Ising model on the centred rectangular lattice, with J₁, J₃, J₄, J₅, J₆ and h

The infinite centred rectangular lattice consists of the integer points (x, y) with x + y even, with metric R² = x² + 2y². Each site has a spin σ = ±1, and H = Σ J σᵢσⱼ − Σ h σᵢ, counting each pair once, with couplings labelled by symmetry class.

class | R² | example | pairs per site
1 | 3 | (0,0) to (1,1) | 2
3 | 8 | (0,0) to (0,2) | 1
4 | 11 | (0,0) to (3,1) | 2
5 | 12 | (0,0) to (2,2) | 2
6 | 16 | (0,0) to (4,0) | 1

Bound the ground-state energy per site, E₀, for (J₁, J₃, J₄, J₅, J₆, h) = (3, −1, −1, −1, 1, 2), (12, −5, 2, 3, −6, 63), (20, 9, −6, 3, −3, 81), (5, 1, 1, 1, 1, 30) and (−20, 15, −19, 21, 16, 40).

With spatial averages M = ⟨σ⟩ and C = ⟨σᵢσⱼ⟩, the energy per site is E = 2J₁C₁ + J₃C₃ + 2J₄C₄ + 2J₅C₅ + J₆C₆ − hM. An inequality that holds in every state of a small cluster can be averaged over all the cluster's symmetry images. That makes it a linear constraint on these moments in any configuration, periodic or not. Below, a, b, c, … are the values on a cluster's sites, in order, and brackets give the classes of their pairs. Each step adds a constraint that the last optimum violates, and minimizes E again. The steps were picked from a wider search, with the final certificate known.

For (3, −1, −1, −1, 1, 2), E = −2M + 6C₁ − C₃ − 2C₄ − 2C₅ + C₆. Term by term, E ≥ −14 at the moments (M, C₁, C₃, C₄, C₅, C₆) = (1, −1, 1, 1, 1, −1).
On the pair a (0,0), b (4,0) [in class 6], L₁ = ⟨(1−a)(1−b)⟩ = 1 − 2M + C₆ ≥ 0. It was −2 at the last optimum; now linear programming gives E ≥ −12 at (1, −1, 1, 1, 1, 1).
On (0,0), (1,1) [in class 1], L₂ = ⟨(1−a)(1−b)⟩ = 1 − 2M + C₁ ≥ 0. It was −2, but (0, −1, 1, 1, 1, −1) still reaches −12.
On the triangle a (1,−1), b (0,0), c (3,1) [ab in class 1; bc in 4; ac in 5], ⟨(a+b−c)²⟩ = 3 + 2C₁ − 2C₄ − 2C₅ ≥ 1, as the sum is odd, so L₃ = 1 + C₁ − C₄ − C₅ ≥ 0. It was −2; now E ≥ −8 at (0, −1, 1, 1, −1, −1).
On (0,0), (1,1), (2,2) [ab, bc in 1; ac in 5], (a+b+c)² ≥ 1 gives L₄ = 1 + 2C₁ + C₅ ≥ 0. It was −2, but (0, −1, 1, −1, 1, −1) still reaches −8.
On (0,0), (4,0), (1,1) [ac in 1; bc in 4; ab in 6], (a+b+c)² ≥ 1 gives L₅ = 1 + C₁ + C₄ + C₆ ≥ 0. It was −2; now E ≥ −32/5 at (1/5, −3/5, 1, 1/5, 1/5, −3/5).
The certificate is E + 32/5 = (1/5)L₁ + (4/5)L₂ + (14/5)L₃ + (4/5)L₄ + (4/5)L₅ + (1 − C₃), in which no term is negative. From above, a search of periodic cells suggests σ = −1 only where x ≡ 0, 2 mod 5 (5-site cell). Per cell 8 of 10, 0 of 5, 4 of 10, 4 of 10 and 4 of 5 pairs are antiparallel, which matches the optimum, so E₀ = −32/5.
Relative to the ordering energy (a uniformly random configuration’s energy minus this one’s), 32/5, the gap went 119%, 88%, 88%, 25%, 25%, 0, and dropping one constraint reopens it to 1.6% (L₁), 25% (L₂), 88% (L₃), 25% (L₄) or 25% (L₅). For general couplings the multipliers are (8J₅ + 8J₆ + h − 4J₁ − 12J₄)/10 on L₁, (2J₁ + 6J₄ − 4J₅ − 4J₆ + 2h)/5 on L₂, (4J₁ − 8J₄ − 8J₅ + 2J₆ − h)/10 on L₃, (4J₁ − 8J₄ + 12J₅ + 2J₆ − h)/10 on L₄, (4J₁ + 12J₄ − 8J₅ + 2J₆ − h)/10 on L₅ and −J₃ on (1 − C₃). Varying J₅ alone, the proof holds for −5/4 ≤ J₅ ≤ 0. Below −5/4 the structure is beaten by σ = −1 only where x ≡ 0 mod 2 (2-site cell), with moments (0, −1, 1, −1, 1, 1). Above 0 it is beaten by σ = −1 only where x ≡ 0 mod 3 (3-site cell), with moments (1/3, −1/3, 1, 1, −1/3, −1/3).

For (12, −5, 2, 3, −6, 63), E = −63M + 24C₁ − 5C₃ + 4C₄ + 6C₅ − 6C₆. With L₁ to L₅, E ≥ −60 at (1, 1, 1, −1, −1, 1).
On (0,0), (2,2) [in class 5], L₆ = ⟨(1−a)(1−b)⟩ = 1 − 2M + C₅ ≥ 0. It was −2; now E ≥ −48 at (1, 1, 1, −1, 1, 1).
On (0,0), (3,1) [in class 4], L₇ = ⟨(1−a)(1−b)⟩ = 1 − 2M + C₄ ≥ 0. It was −2; now E ≥ −130/3 at (1/3, −1/3, 1, −1/3, −1/3, 1).
On a (0,0), b (2,0), c (−1,1), d (1,1), e (0,2) [ac, ad, bd, ce, de in 1; ab, cd in a further class 2, with R² = 4; ae in 3; bc in 4; be in 5], ⟨(b+c+d+2e−a−1)²⟩ = 9 − 8M + 6C₁ − 4C₃ + 2C₄ + 4C₅ ≥ 1, so L₈ = 4 − 4M + 3C₁ − 2C₃ + C₄ + 2C₅ ≥ 0. It was −4/3; now E ≥ −85/2 at (1/2, 0, 1, 0, 0, 1).
The certificate is E + 85/2 = (177/8)L₂ + (19/4)L₆ + (27/8)L₇ + (5/8)L₈ + (15/4)(1 − C₃) + 6(1 − C₆). Take σ = −1 only where x ≡ 0 mod 4 (4-site cell). Per cell 4 of 8, 0 of 4, 4 of 8, 4 of 8 and 0 of 4 pairs are antiparallel, which matches the optimum, so E₀ = −85/2.
Relative to the ordering energy, 85/2, the gap went 41%, 13%, 2.0%, 0, and dropping one constraint reopens it to 35% (L₂), 22% (L₆), 13% (L₇) or 2.0% (L₈). As C₄ = −(3/4)L₂ − (1/2)L₆ + (3/4)L₇ + (1/4)L₈ − (1/2)(1 − C₃), any configuration within ε of E₀ has −(2/15)ε ≤ C₄ ≤ (2/5)ε.

For (20, 9, −6, 3, −3, 81), E = −81M + 40C₁ + 9C₃ − 12C₄ + 6C₅ − 3C₆. With L₁ to L₈, E ≥ −199/3 at (1/3, −1/3, −1, 1, −1/3, 1).
On (0,0), (3,1), (0,2) [ac in 3; ab, bc in 4], (a−b+c)² ≥ 1 gives L₉ = 1 + C₃ − 2C₄ ≥ 0. It was −2; now E ≥ −163/3 at (1/3, −1/3, −1, 0, −1/3, 1).
On (0,0), (1,1), (0,2) [ab, bc in 1; ac in 3], (a+b+c)² ≥ 1 gives L₁₀ = 1 + 2C₁ + C₃ ≥ 0. It was −2/3; now E ≥ −105/2 at (1/2, 0, −1, 0, 0, 1).
On (0,0), (0,2) [in class 3], L₁₁ = ⟨(1−a)(1−b)⟩ = 1 − 2M + C₃ ≥ 0. It was −1; now E ≥ −157/3 at (1/3, −1/3, −1/3, 1/3, −1/3, 1).
On the sites of L₅, (a−b+c)² ≥ 1 gives L₁₂ = 1 + C₁ − C₄ − C₆ ≥ 0. It was −2/3; now E ≥ −151/3 at (1/3, −1/3, −1/3, 1/3, −1/3, 1/3).
On a (1,−1), b (0,0), c (4,0), d (1,1) [ab, bd in 1; ad in 3; ac, cd in 4; bc in 6], ⟨(a+b−c+d−1)²⟩ = 5 − 4M + 4C₁ + 2C₃ − 4C₄ − 2C₆ ≥ 1, so L₁₃ = 2 − 2M + 2C₁ + C₃ − 2C₄ − C₆ ≥ 0. It was −2/3; now E ≥ −145/3 at (1/3, −1/3, −1/3, 1/3, −1/3, −1/3).
On a (−2,0), b (2,0), c (1,1), d (0,2) [bc, cd in 1; ac in 4; ad, bd in 5; ab in 6], ⟨(a+b+c+d−1)²⟩ = 5 − 8M + 4C₁ + 2C₄ + 4C₅ + 2C₆ ≥ 1, so L₁₄ = 2 − 4M + 2C₁ + C₄ + 2C₅ + C₆ ≥ 0. It was −2/3; now E ≥ −331/7 at (3/7, −1/7, −1/7, 3/7, −1/7, −1/7).
On a (0,0), b (2,0), c (−1,1), d (1,1), e (0,2), f (2,2), add these lines, whose means follow the arrows:
  2c − 2(a + e) − 4(b + d + f) → −14M
  3(bd + df) + ad + de → 8C₁
  3bf + ae → 4C₃
  −2(bc + cf) → −4C₄
  af + be → 2C₅
  ab + ef − 2cd → 0, in class 2
Over 2⁶ states the least sum is −8, so L₁₅ = 4 − 7M + 4C₁ + 2C₃ − 2C₄ + C₅ ≥ 0. It was −6/7; now E ≥ −227/5 at (3/5, 1/5, 1/5, 3/5, 1/5, 1/5).
The certificate is E + 227/5 = (4/5)L₁ + (118/5)L₂ + (19/5)L₆ + (4/5)L₁₁ + (19/5)L₁₃ + (11/5)L₁₅. Take σ = −1 only where 2x + y ≡ 0 mod 5 (5-site cell). Per cell 4 of 10, 2 of 5, 2 of 10, 4 of 10 and 2 of 5 pairs are antiparallel, which matches the optimum, so E₀ = −227/5.
Relative to the ordering energy, 227/5, the gap went 46%, 20%, 16%, 15%, 11%, 6.5%, 4.2%, 0, and dropping one constraint reopens it to 29% (L₂), 17% (L₆), 1.0% (L₁₁), 2.6% (L₁₃) or 4.2% (L₁₅). Dropping just L₁ costs nothing. The simpler choice of σ = −1 only where y ≡ 0 mod 3 (3-site cell) has moments (1/3, −1/3, −1/3, −1/3, −1/3, 1), so the certificate's nonzero term is L₁ = 4/3, and it lies (4/5)·(4/3) = 16/15 above the lower bound.

For (5, 1, 1, 1, 1, 30), E = −30M + 10C₁ + C₃ + 2C₄ + 2C₅ + C₆. With L₁ to L₁₅, E ≥ −15 at (1/2, 0, 0, 0, 0, 0).
On a (0,0), b (2,0), c (−1,1), d (1,1), e (3,1), f (0,2), g (2,2), add:
  −3(a + b + c + e + f + g) → −18M
  ac + be + cf + eg → 4C₁
  af + bg → 2C₃
  ae + bc + cg + ef → 4C₄
  ag + bf → 2C₅
  2ce → 2C₆
  ab + fg − (cd + de) → 0, in class 2
Over 2⁷ states the least sum is −8, so L₁₆ = 4 − 9M + 2C₁ + C₃ + 2C₄ + C₅ + C₆ ≥ 0. It was −1/2; now E ≥ −74/5 at (3/5, 1/5, 1/5, 1/5, 1/5, 1/5).
The certificate is E + 74/5 = (3/5)L₁ + (46/5)L₂ + (8/5)L₆ + (6/5)L₇ + (3/5)L₁₁ + (2/5)L₁₆. Take σ = −1 only where 3x − y ≡ 0, 6 mod 20 (10-site cell). Per cell 8 of 20, 4 of 10, 8 of 20, 8 of 20 and 4 of 10 pairs are antiparallel, which matches the optimum, so E₀ = −74/5.
Relative to the ordering energy, 74/5, the gap went 1.4%, 0, and dropping one constraint reopens it to 8.1% (L₁), 33% (L₂), 22% (L₆), 8.1% (L₇), 2.3% (L₁₁) or 1.4% (L₁₆). For general couplings the multipliers are (3J₆ + h − 4J₁ − 2J₃ − 4J₄ − 4J₅)/5 on L₁, (2J₁ − 4J₃ − 8J₄ − 8J₅ − 4J₆ + 2h)/5 on L₂, (6J₅ + h − 4J₁ − 2J₃ − 4J₄ − 2J₆)/5 on L₆, (2J₄ + 2h − 8J₁ − 4J₃ − 8J₅ − 4J₆)/5 on L₇, (3J₃ + h − 4J₁ − 4J₄ − 4J₅ − 2J₆)/5 on L₁₁ and (4J₁ + 2J₃ + 4J₄ + 4J₅ + 2J₆ − h)/5 on L₁₆. Varying h alone, the proof holds for 27 ≤ h ≤ 32. Below 27 the structure is beaten by σ = −1 only where y ≡ 0 mod 3 (3-site cell), with moments (1/3, −1/3, −1/3, −1/3, −1/3, 1). Above 32 it is beaten by σ = +1 everywhere, with moments (1, 1, 1, 1, 1, 1).

For (−20, 15, −19, 21, 16, 40), E = −40M − 40C₁ + 15C₃ − 38C₄ + 42C₅ + 16C₆. With L₁ to L₁₆, E ≥ −121 at (0, 1, 1, 1, −1, −1).
On the sites of L₄, (a−b+c)² ≥ 1 gives L₁₇ = 1 − 2C₁ + C₅ ≥ 0. It was −2; now E ≥ −81 at (0, 0, 1, 1, −1, −1).
On the sites of L₅, (a+b−c)² ≥ 1 gives L₁₈ = 1 − C₁ − C₄ + C₆ ≥ 0. It was −1; now E ≥ −69 at (0, 0, 0, 1/2, −1, −1/2).
On (−2,0), (2,0), (0,2) [ac, bc in 5; ab in 6], (a+b+c)² ≥ 1 gives L₁₉ = 1 + 2C₅ + C₆ ≥ 0. It was −3/2; now E ≥ −191/3 at (1/3, 1/3, −1/3, 1/3, −1/3, −1/3).
On the sites of L₁₄, ⟨(a+b−c+d−1)²⟩ = 5 − 4M − 4C₁ − 2C₄ + 4C₅ + 2C₆ ≥ 1, so L₂₀ = 2 − 2M − 2C₁ − C₄ + 2C₅ + C₆ ≥ 0. It was −2/3; now E ≥ −273/5 at (1/5, 1/5, −3/5, 1/5, −3/5, 1/5).
On a (1,−1), b (0,0), c (2,0), d (−1,1), e (3,1), f (0,2), g (2,2), k (1,3), add:
  −2(a + d + e + k) → −8M
  −(ab + ac + bd + ce + df + eg + fk + gk) → −8C₁
  bf + cg → 2C₃
  −(be + cd + dg + ef) → −4C₄
  2(ad + ae + dk + ek) → 8C₅
  2de → 2C₆
Over 2⁸ states the least sum is −8, so L₂₁ = 4 − 4M − 4C₁ + C₃ − 2C₄ + 4C₅ + C₆ ≥ 0. It was −4/5; now E ≥ −253/5 at (1/5, 1/5, −3/5, 1/5, −1/5, −3/5).
On a (−2,0), b (2,0), c (−1,1), d (3,1), e (0,2), f (4,2), add:
  −(a + b + e + f) → −4M
  −(ac + bd + ce + df) → −4C₁
  −(bc + de) → −2C₄
  ae + be + bf → 3C₅
  ab + cd + ef → 3C₆
Over 2⁶ states the least sum is −4, so L₂₂ = 4 − 4M − 4C₁ − 2C₄ + 3C₅ + 3C₆ ≥ 0. It was −2/5; now E ≥ −151/3 at (1/3, 0, −1/3, 1/3, −1/3, −1/3).
The certificate is E + 151/3 = 9L₉ + (4/3)L₁₉ + (20/3)L₂₀ + 6L₂₁ + (2/3)L₂₂. Take σ = −1 only where x + 3y ≡ 0, 2 mod 12 (6-site cell). Per cell 6 of 12, 4 of 6, 4 of 12, 8 of 12 and 4 of 6 pairs are antiparallel, which matches the optimum, so E₀ = −151/3.
Relative to the ordering energy, 151/3, the gap went 140%, 61%, 37%, 26%, 8.5%, 0.53%, 0, and dropping one constraint reopens it to 26% (L₉), 5.3% (L₁₉), 5.3% (L₂₀), 8.5% (L₂₁) or 0.53% (L₂₂). The simpler choice of σ = +1 everywhere has moments (1, 1, 1, 1, 1, 1), so the certificate's nonzero term is L₁₉ = 4, and it lies (4/3)·4 = 16/3 above the lower bound.

The searches whose results were kept took 1 s.